Delsarte–Yudin bounds for 87 axes on ℝP³ with the Coulomb repulsion 1/r

N = 87 undirected axes in ℝ⁴ act as classical particles. Two at an angle θ have the distance r = sin θ. (As unit quaternions they are orientations of a rigid body, and θ is half the rotation angle.) The energy E sums 1/r over all 3741 pairs, and E₀ is its minimum.

Bounds are rounded outwards (lower ones down, upper ones up). Gaps come from the printed bounds, and shares of the gap are rounded so that they add up.

With t = cos²θ, a pair has f(t) = 1/(1 − t)^(1/2). The zonal polynomials of ℝP³ are P₁ = (4t − 1)/3, P₂ = (16t² − 12t + 1)/5, P₃ = (64t³ − 80t² + 24t − 1)/7, P₄ = (256t⁴ − 448t³ + 240t² − 40t + 1)/9, P₅ = (1024t⁵ − 2304t⁴ + 1792t³ − 560t² + 60t − 1)/11, … By the addition theorem, each structure factor S_k = 1 + (2/87) Σ_pairs P_k(t) is a sum of squares. For h = Σ c_k P_k,
E = 3784.5 c₀ − 43.5 h(1) + Σ_pairs (f − h) + 43.5 Σ_(k≥1) c_k S_k,
so E₀ ≥ 3784.5 c₀ − 43.5 h(1) if h ≤ f and c₁, c₂, … ≥ 0.

Where should h touch f? The uniform moments are ⟨t^j⟩ = 1/4, 1/8, 5/64, 7/128, 21/512, 33/1024, 429/16384, … If S₁ to S_m vanished, a particle's 86 partners would have Σ t^j = 87⟨t^j⟩ − 1 = 83/4, 79/8, 371/64, 481/128, 1315/512, 1847/1024, 20939/16384, … up to j = m. Rule m, the Gauss or Radau quadrature for these sums, puts w partners at each root t of a polynomial. As f's derivatives are nonnegative, its Hermite interpolant there is an h ≤ f. Each has c_k ≥ 0, and proves E₀ ≥ 43.5 Σ w f. The last column is the rule's own 1 + Σ w P_(m+1)(t), which no real configuration can make negative. All entries are calculated from the unrounded t and w.
m | polynomial | t (w) | f(t) | lower bound | S_(m+1)
1 | 344t − 83 | 0.241 (86) | 1.148 | 4294 | −16
2 | t(166t − 79) | 0 (42.4), 0.476 (43.6) | 1.000, 1.381 | 4464.2 | −10
3 | 1232t² − 864t + 67 | 0.089 (60.96), 0.613 (25.04) | 1.048, 1.606 | 4527.7 | −6.5
4 | t(1072t² − 976t + 165) | 0 (27.42), 0.224 (42.11), 0.686 (16.48) | 1.000, 1.135, 1.785 | 4551.60 | −3.7
5 | 3328t³ − 3600t² + 912t − 31 | 0.040 (42.87), 0.323 (30.25), 0.718 (12.88) | 1.021, 1.216, 1.884 | 4558.51 | −0.39
6 | t(496t³ − 552t² + 150t − 7) | 0 (9.32), 0.059 (35.39), 0.334 (28.65), 0.720 (12.64) | 1.000, 1.031, 1.225, 1.891 | 4558.79 | 6.2
At m = 7, 256t⁴ + 896t³ − 1200t² + 320t − 11 has a root outside (0, 1). Rule 6 has S₈ = −0.68, S₉ = −1.7, S₁₀ = 2.9, S₁₁ = −0.35, S₁₂ = 2.4.

For an explicit h of degree 4, round the nodes to 0, 0.2, 0.2, 0.7, 0.7 (doubled where h is tangent). Calculated unrounded and shown to 5 decimals, f's divided differences are
order 0: 1, 1.11803, 1.11803, 1.82574, 1.82574
order 1: 0.59017, 0.69877, 1.41542, 3.0429
order 2: 0.54301, 1.43329, 3.25497
order 3: 1.27183, 3.64337
order 4: 3.38791
h = 1 + 0.59017t + 0.54301t(t − 0.2) + 1.27183t(t − 0.2)² + 3.38791t(t − 0.2)²(t − 0.7)
= 1 + 0.43758t + 1.11841t² − 2.45487t³ + 3.38791t⁴
= 1.24269 + 1.0333 P₁ + 0.71397 P₂ + 0.37997 P₃ + 0.11911 P₄.
Here f − h = t(t − 0.2)²(t − 0.7)² f⁽⁵⁾(ξ)/120 ≥ 0, h(1) = 3.489 and E₀ ≥ 4551.1.

Rule 6 violates S₈ ≥ 0. Linear programs go further, with h ≤ f proved in interval arithmetic.
degree | k > 6 held at S_k ≈ 0 | nearest shells t (w) with w ≥ 0.01, uncertified | lower bound | next S_k ≤ −0.002 (k ≤ 22) | seconds
8 | 8 | 0.064 (34.2), 0.338 (28.11), 0.721 (12.56) | 4558.88 | S₉ = −2.3 | 0.06
9 | 8, 9 | 0.151 (16.39), 0.362 (23.59), 0.724 (12.18) | 4559.23 | S₁₀ = −1.1 | 0.05
10 | 8, 9, 10 | 0.222 (15.06), 0.383 (18.73), 0.725 (11.99) | 4559.37 | S₁₃ = −0.94 | 0.06
13 | 8, 9, 10, 13 | 0.231 (14.96), 0.386 (18.06), 0.725 (11.98) | 4559.38 | S₁₆ = −0.89 | 0.05
22 | 8, 9, 10, 13, 16 | 0.235 (14.77), 0.387 (17.84), 0.725 (11.98) | 4559.38 | – | 0.07

The best of 1000 numerical descents has, numerically, 45 kinds of site, with t from 0 to 0.785. Its verified energy gives 4559.38 ≤ E₀ ≤ 4560.47. Random positions average 4763.2, so the correlation energy (the amount that the upper bound saves) is 202.7. Relative to the correlation energy, the gap is 131% at degree 1, 47% at 2, 16% at 3, 4.4% at 4, 0.97% at 5, 0.83% at 6, 0.78% at 8, 0.61% at 9, 0.54% at 10, 0.54% at 13 and 0.54% at 22.

Of the remaining gap of 1.09, Σ (f − h) supplies 57.8% (all shares are uncertified, and from unrounded values). Here the trial's pairs are assigned to the relaxed optimum's nearest shell in t:
r | partners, relaxed | partners, trial | share of gap
0.524 | 12.0 | 12.09 | 50.8%
0.783 | 17.8 | 17.56 | 6.6%
0.875 | 14.8 | 14.87 | 0.3%
0.964 | 14.9 | 14.76 | 0.1%
0.984 | 19.9 | 16.09 | under 0.1%
1.000 | 6.59 | 10.62 | under 0.1%
The S_k supply 42.2%, with 7.8% from those that the next table leaves out. Forbidding P_k at degree 22 adds the last column to the relative gap. A 0 means zero within the solvers' tolerance.
k | c_k | relaxed S_k | trial S_k | share of gap | loss
1 | 1.07 | 0 | 0.00015 | 0.7% | 346%
2 | 0.776 | 0 | 0.00031 | 0.9% | 112%
4 | 0.209 | 0 | 0.0028 | 2.4% | 14%
5 | 0.0563 | 0 | 0.038 | 8.7% | 3.4%
6 | 0 | 0.56 | 1.0 | 0% | 0
7 | 0 | 4.7 | 3.8 | 0% | 0
8 | 0.0107 | 0 | 0.32 | 13.8% | 0.26%
9 | 0.0105 | 0 | 0.19 | 7.9% | 0.21%

No slack term can exceed the gap, so a ground state has every r ≥ 0.23 (by interval bounds on the last f − h; the trial's least is 0.464) and S₁ ≤ 1.09/(43.5c₁) ≤ 0.024.